How small can Pt⁵⁰⁺ be?

Pt⁵⁰⁺ (nickel-like platinum) has 28 electrons and a fixed nucleus, with H = Σᵢ(−½∇ᵢ² − 78/rᵢ) + W (continuum, nonrelativistic, atomic units), where W sums 1/rᵢⱼ over 378 pairs. What do bounds on energies prove about ⟨Σrᵢ⟩, ⟨Σrᵢ²⟩ and ⟨Σ1/rᵢ²⟩ in an exact ground state, of energy E?

Bounds are rounded outwards (lower ones down, upper ones up), as are the two percentages that pin ⟨Σ1/rᵢ²⟩. The gap and percentages come from the printed numbers.

The Hartree–Fock determinant [Ar] 3d¹⁰ ¹S gives E ≤ −15497. So for an observable A and any number t, a lower bound L on H + tA gives, in the ground state, t⟨A⟩ ≥ L − E ≥ L + 15497. Smearing the 28 electrons to Gaussians of width s lowers their repulsion, and their difference from a screening charge (charges q shaped like exp(−r²/a²)) has a positive Coulomb energy. Dropping that square gives Onsager's inequality W ≥ Σᵢu(rᵢ) − D, with u(r) = maxₛ[Σq erf(r/√(a² + s²))/r − 1/(√(2π)s)] and D = ΣΣqq′/√(π(a² + a′²)). That leaves independent electrons, whose lowest levels we add up. At t = 0, (q, a) = (2, 0.02), (6.9, 0.06), (19, 0.16) gives D ≤ 2674.30 (the unrounded sum of self-energies near 79.8, 317, 900 and cross terms near 246, 266, 866). At a few radii, with one term for each Gaussian and the smeared electron's self-energy last, adding the terms as rounded:

r | best s | u(r) | screened charge 78 − ru
0.01 | 0.013 | 89 + 126 + 133 − 31 = 317 | 74.8
0.02 | 0.015 | 74 + 122 + 133 − 27 = 302 | 72.0
0.05 | 0.025 | 38.9 + 99.8 + 128.3 − 16.0 = 251.0 | 65.5
0.1 | 0.039 | 20.0 + 65.7 + 115.8 − 10.2 = 191.3 | 58.9
0.2 | 0.070 | 10.0 + 34.4 + 85.0 − 5.7 = 123.7 | 53.3
0.5 | 0.22 | 3.99 + 13.77 + 37.65 − 1.81 = 53.60 | 51.2

Lower bounds on the filled levels of −½∇² − 78/r + u are 1s² −2739.84, 2s² −542.36, 2p⁶ −526.98, 3s² −197.77, 3p⁶ −190.61, 3d¹⁰ −177.27, so E ≥ −13038.18 − 2674.30 ≥ −15713. That gap, 216 or 1.4% of the upper bound's size, gets divided by t, so t can't be small, while a large t distorts the atom.

The virial theorem puts the kinetic energy at T ≤ 15713. Hardy's inequality gives ⟨Σ1/rᵢ²⟩ ≤ 8T ≤ 125704. Filling oscillator shells, 2 × 1.5 + 6 × 2.5 + 12 × 3.5 + 8 × 4.5 = 96, gives ⟨Σrᵢ²⟩ ≥ 96²/2T ≥ 0.293. Filling hydrogenic ones gives ⟨Σ1/rᵢ⟩ ≤ 2√((2/2 + 8/8 + 18/18)T) ≤ 435, so ⟨Σrᵢ⟩ ≥ 28²/435 ≥ 1.80. Adding tA to the one-electron potential, and refitting the screening, gives, around the best t:

A | t | L | ⟨A⟩
Σ1/rᵢ² | −0.015 | −16219 | ≤ 48134
Σ1/rᵢ² | −0.03 | −16805 | ≤ 43600
Σ1/rᵢ² | −0.07 | −19026 | ≤ 50415
Σ1/rᵢ² | 0.02 | −15131 | ≥ 18300
Σ1/rᵢ² | 0.05 | −14403 | ≥ 21880
Σ1/rᵢ² | 0.1 | −13447 | ≥ 20500
Σrᵢ | 500 | −13942 | ≥ 3.11
Σrᵢ | 1000 | −12326 | ≥ 3.17
Σrᵢ | 2000 | −9363 | ≥ 3.06
Σrᵢ² | 1500 | −14822 | ≥ 0.450
Σrᵢ² | 3000 | −14088 | ≥ 0.469
Σrᵢ² | 7000 | −12456 | ≥ 0.434

With the term 3000r², (q, a) = (1.7, 0.019), (6.1, 0.053), (20.1, 0.13) gives D ≤ 3067.38 and, per electron, the lower bounds 1s² −2711.06, 2s² −500.79, 2p⁶ −489.41, 3d¹⁰ −96.36, 3p⁶ −87.70, 3s² −85.09, so H + tA ≥ −11020.14 − 3067.38 ≥ −14088. Hence ⟨Σrᵢ²⟩ ≥ (−14088 + 15497)/3000 ≥ 0.469.

With the term 1000r, (q, a) = (1.8, 0.019), (6.6, 0.054), (19.6, 0.13) gives D ≤ 3142.85 and, per electron, the lower bounds 1s² −2685.90, 2s² −440.43, 2p⁶ −435.05, 3d¹⁰ −21.58, 3p⁶ −13.74, 3s² −10.96, so H + tA ≥ −9183.12 − 3142.85 ≥ −12326. Hence ⟨Σrᵢ⟩ ≥ (−12326 + 15497)/1000 ≥ 3.17.

The term −0.03/r² lowers the effective l of s states to √(¼ − 0.06) − ½ = −0.064. Then (q, a) = (1.9, 0.018), (7.1, 0.058), (18.9, 0.16) gives D ≤ 2709.43 and, per electron, the lower bounds 1s² −3160.97, 2s² −586.62, 2p⁶ −538.95, 3s² −208.31, 3p⁶ −193.57, 3d¹⁰ −178.84, so H + tA ≥ −14095.32 − 2709.43 ≥ −16805. Hence ⟨Σ1/rᵢ²⟩ ≤ (−16805 + 15497)/(−0.03) ≤ 43600.

For comparison, per electron in the determinant's (not canonical) orbitals:

subshell | ⟨1/r²⟩ | ⟨r⟩ | ⟨r²⟩
1s | 12028 | 0.0194 | 0.000503
2s | 1351 | 0.0815 | 0.00779
2p | 451 | 0.0689 | 0.00574
3s | 321 | 0.201 | 0.0460
3p | 107 | 0.192 | 0.0422
3d | 61.7 | 0.167 | 0.0323
sum over all 28 | 31365 | 3.84 | 0.719

So ⟨Σ1/rᵢ²⟩, of which 1s supplies 77%, is pinned between 69% and 140% of the determinant's value. The bound on ⟨Σrᵢ⟩ reaches 83% (from T alone, 47%), and that on ⟨Σrᵢ²⟩, of which 3d supplies 45%, reaches 65% (from T alone, 41%). Neither gets an upper bound, since for t < 0 the energy is unbounded below.